LiHe₆¹⁴⁺ as a centred octahedron: a lower bound from the local energy, built term by term

An electron moves around these fixed nuclei, with positions (x, y, z) in bohr:
  1: charge 3 at (0, 0, 0)
  2: charge 2 at (0.5, 0, 0)
  3: charge 2 at (0, 0.5, 0)
  4: charge 2 at (−0.5, 0, 0)
  5: charge 2 at (0, −0.5, 0)
  6: charge 2 at (0, 0, 0.5)
  7: charge 2 at (0, 0, −0.5)
E is the ground-state energy. In atomic units, without the constant repulsion between the nuclei, H = −∇²/2 + V, where V is the sum over the nuclei of −(charge)/(distance from the nucleus). Write Δ for ∇².
A variational calculation with many Gaussians gives E ≈ −27.17 (computed). The task is to prove a lower bound without a basis set.

Terms that are alike share a coefficient, and are written as sums:
  Σ is over all the nuclei
  Σ_A is over nucleus 1
  Σ_B is over nuclei 2, 3, 4, 5, 6 and 7
  Σ_K is over the pairs (1, 2), (1, 3), (1, 4), (1, 5), (1, 6) and (1, 7), 0.50 apart
  Σ_L is over the pairs (2, 3), (2, 5), (2, 6), (2, 7), (3, 4), (3, 6), (3, 7), (4, 5), (4, 6), (4, 7), (5, 6) and (5, 7), 0.71 apart
  Σ_U is over the triples (2, 3, 6), (2, 3, 7), (2, 5, 6), (2, 5, 7), (3, 4, 6), (3, 4, 7), (4, 5, 6) and (4, 5, 7)
Inside a sum, a, b and d are the electron's distances from the first, second and third nucleus. So |∇a| = 1 and Δa = 2/a, and c = ∇a·∇b is the cosine of the angle between the directions to the two nuclei. Also r² = x² + y² + z².

The local energy of φ = exp(−S) is
  W = Hφ/φ = V + ΔS/2 − |∇S|²/2.
For any state ψ, integration by parts gives ⟨ψ|H − W|ψ⟩ = ∫|∇ψ − ψ∇φ/φ|²/2 ≥ 0, so E ≥ inf W (Barta's inequality). Here S must be finite inside the region. It may have cusps, but no kink across a surface, which would add a delta function to W. W is concave in the coefficients of S, so optimizing them is a convex problem with one constraint for each configuration, and only a few constraints are active. Adding a multiple of f to S changes W at the rate Δf/2 − ∇S·∇f. It can raise the best bound by at most its coefficient times the sum of these rates, weighted by the active constraints' Lagrange multipliers. Limits are for ε → 0⁺. Where W diverges, the constraint is that its leading coefficient is not negative, and the rates are those of that coefficient. The rates use the printed coefficients. Multipliers and optimized values are only computed. The multipliers add up to 1, apart from those where W diverges, and negligible ones are left out. “Proved” means that W ≥ the bound was verified for all configurations by interval arithmetic on boxes, with 1/r as a coordinate far away, and with each pole bounded through its coefficient. Proved bounds are rounded down, and the gaps and their percentages come from the bounds and E as printed.

Start with S = α Σ_A(a) + β Σ_B(a), a product of orbitals on all the nuclei. W's poles at the nuclei must not be negative, so α ≥ 3 and β ≥ 2. But far away all the ∇a are parallel, so |∇S|² tends to at least 225, and the best bound is only −225/2. S needs each cusp only near its own nucleus.

Each new term comes from a scan of simple ones, with additive constants sized from the variational calculation. Every candidate in turn is added, with all the coefficients roughly optimized, and one is picked by how close its bound comes to the computed E, with a penalty for a long formula. The other candidates shown are sampled afterwards, favouring those that gain, but leaving out any that beat it or nearly tie. Pairs of the candidates shown are tried too, though some may be skipped. A pair is kept only if it looks clearly better than those tried that include the term picked and have no tiny coefficient. The search also tries dropping a term that it added earlier, or changing any additive constant in it. These tries are reported only when they are adopted.

Round 1. About 130 candidates are tried for a term γf, including these:
  f = ln(10 Σ_A(exp(−3a)) + Σ_B(exp(−3a))).
  f = Σ_K(a/(0.3 + b)), Δf = Σ_K(2/(a(0.3 + b)) − 2a/(b(0.3 + b)²) − 2c/(0.3 + b)² + 2a/(0.3 + b)³).
  f = Σ_A(a²/(1 + a)), Δf = Σ_A(6/(1 + a) − 6a/(1 + a)² + 2a²/(1 + a)³).
  f = Σ_L(ln(a + b)), Δf = Σ_L(2/(a(a + b)) + 2/(b(a + b)) − 2(1 + c)/(a + b)²).
  f = Σ_L((a − b)²/(a + b)²), Δf = Σ_L(4(a − b)/(a(a + b)²) − 4(a − b)/(b(a + b)²) + 4(1 − c)/(a + b)² − 4(a − b)²/(a(a + b)³) − 4(a − b)²/(b(a + b)³) + 12(1 + c)(a − b)²/(a + b)⁴).
With all the coefficients optimized again:
  f | best γ | bound
  ln(10 Σ_A(exp(−3a)) + Σ_B(exp(−3a))) | −2.1 | −27.40
  Σ_K(a/(0.3 + b)) | −0.64 | −29.42
  Σ_A(a²/(1 + a)) | −19 | −30.31
  Σ_L(ln(a + b)) | 0.78 | −42.39
  Σ_L((a − b)²/(a + b)²) | −0.17 | −30.36
Keep ln(10 Σ_A(exp(−3a)) + Σ_B(exp(−3a))), so that S = α Σ_A(a) + β Σ_B(a) + γ ln(10 Σ_A(exp(−3a)) + Σ_B(exp(−3a))).
With γ = −2.1, β = 0.42 and α = −2.55, E ≥ −27.41 is proved, which leaves a gap of 0.24 to the computed E.
At the optimum, the active constraints are:
  (1) (0.19, 0.19, 0.19), 0.33 from nucleus 1: multiplier 0.72
  (2) (0.11, 0.11, 0.32), 0.24 from nucleus 6: multiplier 0.23
  (3) (0, 0.61, 0), 0.11 from nucleus 3: multiplier 0.05
  (4) (ε, 0, 0), on nucleus 1: εW → α − 2.65γ − 3 (to three digits), multiplier 1

Round 2. About 100 candidates are tried for a term δf, including these:
  f = ln(0.03 Σ_A(exp(−3a)) + Σ_B(exp(−3a))).
  f = Σ_K(b/(0.3 + a)), Δf = Σ_K(2/(b(0.3 + a)) − 2b/(a(0.3 + a)²) − 2c/(0.3 + a)² + 2b/(0.3 + a)³).
  f = Σ_K((a − b)⁴), Δf = Σ_K(8(a − b)³/a − 8(a − b)³/b + 24(1 − c)(a − b)²).
  f = Σ_U(abd/(a + b + d)³).
  f = Σ_K(b/(0.1 + a)), Δf = Σ_K(2/(b(0.1 + a)) − 2b/(a(0.1 + a)²) − 2c/(0.1 + a)² + 2b/(0.1 + a)³).
With all the coefficients optimized again:
  f | rates at (1), (2), (3), (4) | weighted sum | best δ | bound
  ln(0.03 Σ_A(exp(−3a)) + Σ_B(exp(−3a))) | 1.1, −1.5, −2.2, −0.066 | 0.27 | 0.041 | −27.398
  Σ_K(b/(0.3 + a)) | 15, 15, 5.8, −33 | −18 | −0.0072 | −27.316
  Σ_K((a − b)⁴) | 0.36, 0.67, −3.7, −3.0 | −2.8 | −0.075 | −27.265
  Σ_U(abd/(a + b + d)³) | −0.46, 0.35, 0.53, 0 | −0.22 | −0.055 | −27.398
  Σ_K(b/(0.1 + a)) | 45, 40, 18, −300 | −260 | −0.00096 | −27.316
Keep Σ_K((a − b)⁴), so that S = α Σ_A(a) + β Σ_B(a) + γ ln(10 Σ_A(exp(−3a)) + Σ_B(exp(−3a))) + δ Σ_K((a − b)⁴).
With δ = −0.08, γ = −2.07, β = 0.464 and α = −2.64, E ≥ −27.268 is proved, which leaves a gap of 0.098.
At the optimum, the active constraints are:
  (1) (0.176, 0.176, 0.176), 0.30 from nucleus 1: multiplier 0.59
  (2) (0.072, 0.072, 0.072), 0.12 from nucleus 1: multiplier 0.21
  (3) (0.07, 0.07, 0.61), 0.15 from nucleus 6: multiplier 0.2

Round 3. About 90 candidates are tried for a term ηf, including these:
  f = Σ_K(ln(0.03 + ab)), Δf = Σ_K(2a/(b(0.03 + ab)) + 2b/(a(0.03 + ab)) + 2c/(0.03 + ab) − a²/(0.03 + ab)² − b²/(0.03 + ab)² − 2abc/(0.03 + ab)²).
  f = ln(0.03 Σ_A(exp(−3a)) + Σ_B(exp(−3a))).
  f = Σ_L(1/(0.3 + ab)), Δf = Σ_L(−2a/(b(0.3 + ab)²) − 2b/(a(0.3 + ab)²) − 2c/(0.3 + ab)² + 2a²/(0.3 + ab)³ + 2b²/(0.3 + ab)³ + 4abc/(0.3 + ab)³).
  f = Σ_L(ln(a² + b²)), Δf = Σ_L(12/(a² + b²) − 4a²/(a² + b²)² − 4b²/(a² + b²)² − 8abc/(a² + b²)²).
  f = Σ_K(b/(0.1 + a)).
  f = ln(Σ(1/(0.2 + a)²)), for which, with m for the sum, ∇m = Σ((−2/(0.2 + a)³)∇a), Δm = Σ(6/(0.2 + a)⁴ − 4/(a(0.2 + a)³)) and Δf = Δm/m − |∇m|²/m².
With all the coefficients optimized again:
  f | rates at (1), (2), (3) | weighted sum | best η | bound
  Σ_K(ln(0.03 + ab)) | −29, 79, −63 | −13 | −0.0015 | −27.251
  ln(0.03 Σ_A(exp(−3a)) + Σ_B(exp(−3a))) | 0.68, −1.3, 1.5 | 0.43 | 0.055 | −27.251
  Σ_L(1/(0.3 + ab)) | 5.9, −30, 62 | 9.6 | 0.0056 | −27.224
  Σ_L(ln(a² + b²)) | 17, 70, −95 | 5.7 | 0.0016 | −27.260
  Σ_K(b/(0.1 + a)) | 49, −5.8, 15 | 31 | 0.00041 | −27.255
  ln(Σ(1/(0.2 + a)²)) | 4.2, −4.1, 5.2 | 2.7 | 0.028 | −27.240
Keep Σ_L(1/(0.3 + ab)), so that S = α Σ_A(a) + β Σ_B(a) + γ ln(10 Σ_A(exp(−3a)) + Σ_B(exp(−3a))) + δ Σ_K((a − b)⁴) + η Σ_L(1/(0.3 + ab)).
With η = 0.0055, δ = −0.07, γ = −2.21, β = 0.5006 and α = −3.006, E ≥ −27.227 is proved, which leaves a gap of 0.057.
At the optimum, the active constraints are:
  (1) (0.08, 0.08, 0.3), 0.23 from nucleus 6: multiplier 0.61
  (2) (0, 0.72, 0), 0.22 from nucleus 3: multiplier 0.19
  (3) (0.061, 0.061, 0.061), 0.11 from nucleus 1: multiplier 0.16
  (4) (0.18, 0.18, 0.18), 0.31 from nucleus 1: multiplier 0.04

Round 4. About 70 candidates are tried for a term ζf, including these:
  f = Σ_K((a − b)³), Δf = Σ_K(−6a²/b + 30a + 6b²/a − 30b − 12ac + 12bc).
  f = ln(Σ(1/(0.2 + a))), for which, with m for the sum, ∇m = Σ((−1/(0.2 + a)²)∇a), Δm = Σ(2/(0.2 + a)³ − 2/(a(0.2 + a)²)) and Δf = Δm/m − |∇m|²/m².
  f = ln(0.2 Σ_A(exp(−6a)) + Σ_B(exp(−6a))).
  f = Σ_L(1/(a + b)), Δf = Σ_L(−2/(a(a + b)²) − 2/(b(a + b)²) + 4(1 + c)/(a + b)³).
  f = Σ_B(1/(0.1 + a²)), Δf = Σ_B(8a²/(0.1 + a²)³ − 6/(0.1 + a²)²).
  f = Σ_K(1/(0.1 + ab)), Δf = Σ_K(−2a/(b(0.1 + ab)²) − 2b/(a(0.1 + ab)²) − 2c/(0.1 + ab)² + 2a²/(0.1 + ab)³ + 2b²/(0.1 + ab)³ + 4abc/(0.1 + ab)³).
With all the coefficients optimized again:
  f | rates at (1), (2), (3), (4) | weighted sum | best ζ | bound
  Σ_K((a − b)³) | −0.70, −2.9, 4.7, −1.4 | −0.28 | −0.0051 | −27.224
  ln(Σ(1/(0.2 + a))) | −0.40, 5.2, −3.7, 1.2 | 0.2 | 0.035 | −27.218
  ln(0.2 Σ_A(exp(−6a)) + Σ_B(exp(−6a))) | −7.8, 10, −2.6, 8.0 | −3.0 | −0.011 | −27.209
  Σ_L(1/(a + b)) | −16, 50, −19, 1.9 | −3.2 | −0.013 | −27.204
  Σ_B(1/(0.1 + a²)) | −57, 96, −6.8, 23 | −17 | −0.0016 | −27.210
  Σ_K(1/(0.1 + ab)) | 79, 150, −420, 130 | 15 | 0.00042 | −27.221
Keep Σ_L(1/(a + b)), so that S = α Σ_A(a) + β Σ_B(a) + γ ln(10 Σ_A(exp(−3a)) + Σ_B(exp(−3a))) + δ Σ_K((a − b)⁴) + η Σ_L(1/(0.3 + ab)) + ζ Σ_L(1/(a + b)).
With ζ = −0.013, η = 0.015, δ = −0.06, γ = −2.31, β = 0.518 and α = −3.264, E ≥ −27.205 is proved, which leaves a gap of 0.035.
At the optimum, the active constraints are:
  (1) (0.27, 0.27, 0.27), 0.45 from nuclei 2, 3 and 6: multiplier 0.49
  (2) (0, 0.33, 0), 0.17 from nucleus 3: multiplier 0.3
  (3) (0.052, 0.052, 0.052), 0.090 from nucleus 1: multiplier 0.15
  (4) (0.13, 0.48, 0.13), 0.18 from nucleus 3: multiplier 0.06

Round 5. About 60 candidates are tried for a term κf, including these:
  f = Σ_K(a/(0.1 + b)), Δf = Σ_K(2/(a(0.1 + b)) − 2a/(b(0.1 + b)²) − 2c/(0.1 + b)² + 2a/(0.1 + b)³).
  f = Σ_K((a − b)³).
  f = Σ_L((a − b)²/(a + b)²).
  f = 1/(0.3 + r²), Δf = 8r²/(0.3 + r²)³ − 6/(0.3 + r²)².
  f = Σ_K(ab/(a + b)), Δf = Σ_K(2a/(b(a + b)) + 2b/(a(a + b)) + 2c/(a + b) − 2a(2 + c)/(a + b)² − 2b(2 + c)/(a + b)² + 4ab(1 + c)/(a + b)³).
  f = Σ_L((a − b)²), Δf = Σ_L(12 − 4a/b − 4b/a − 4c).
With all the coefficients optimized again:
  f | rates at (1), (2), (3), (4) | weighted sum | best κ | bound
  Σ_K(a/(0.1 + b)) | −15, −7.5, 79, −19 | 1.1 | 0.0011 | −27.203
  Σ_K((a − b)³) | −0.025, −0.17, 9.5, −1.1 | 1.3 | 0.011 | −27.193
  Σ_L((a − b)²/(a + b)²) | 9.3, −47, 19, −6.6 | −7.1 | −0.0022 | −27.194
  1/(0.3 + r²) | 11, −0.52, −25, 11 | 2.1 | 0.0083 | −27.191
  Σ_K(ab/(a + b)) | −6.7, 0.84, 27, −5.6 | 0.68 | 0.017 | −27.195
  Σ_L((a − b)²) | −1.4, −11, 19, −14 | −2.0 | −0.0075 | −27.194
Keep 1/(0.3 + r²), so that S = α Σ_A(a) + β Σ_B(a) + γ ln(10 Σ_A(exp(−3a)) + Σ_B(exp(−3a))) + δ Σ_K((a − b)⁴) + η Σ_L(1/(0.3 + ab)) + ζ Σ_L(1/(a + b)) + κ/(0.3 + r²).
With κ = 0.008, ζ = −0.0155, η = 0.01616, δ = −0.043, γ = −2.324, β = 0.515 and α = −3.2634, E ≥ −27.193 is proved, which leaves a gap of 0.023.

In all, S = −3.2634 Σ_A(a) + 0.515 Σ_B(a) − 2.324 ln(10 Σ_A(exp(−3a)) + Σ_B(exp(−3a))) − 0.043 Σ_K((a − b)⁴) + 0.01616 Σ_L(1/(0.3 + ab)) − 0.0155 Σ_L(1/(a + b)) + 0.008/(0.3 + r²)
gives E ≥ −27.193. The gap is 0.085% of the binding energy, −E.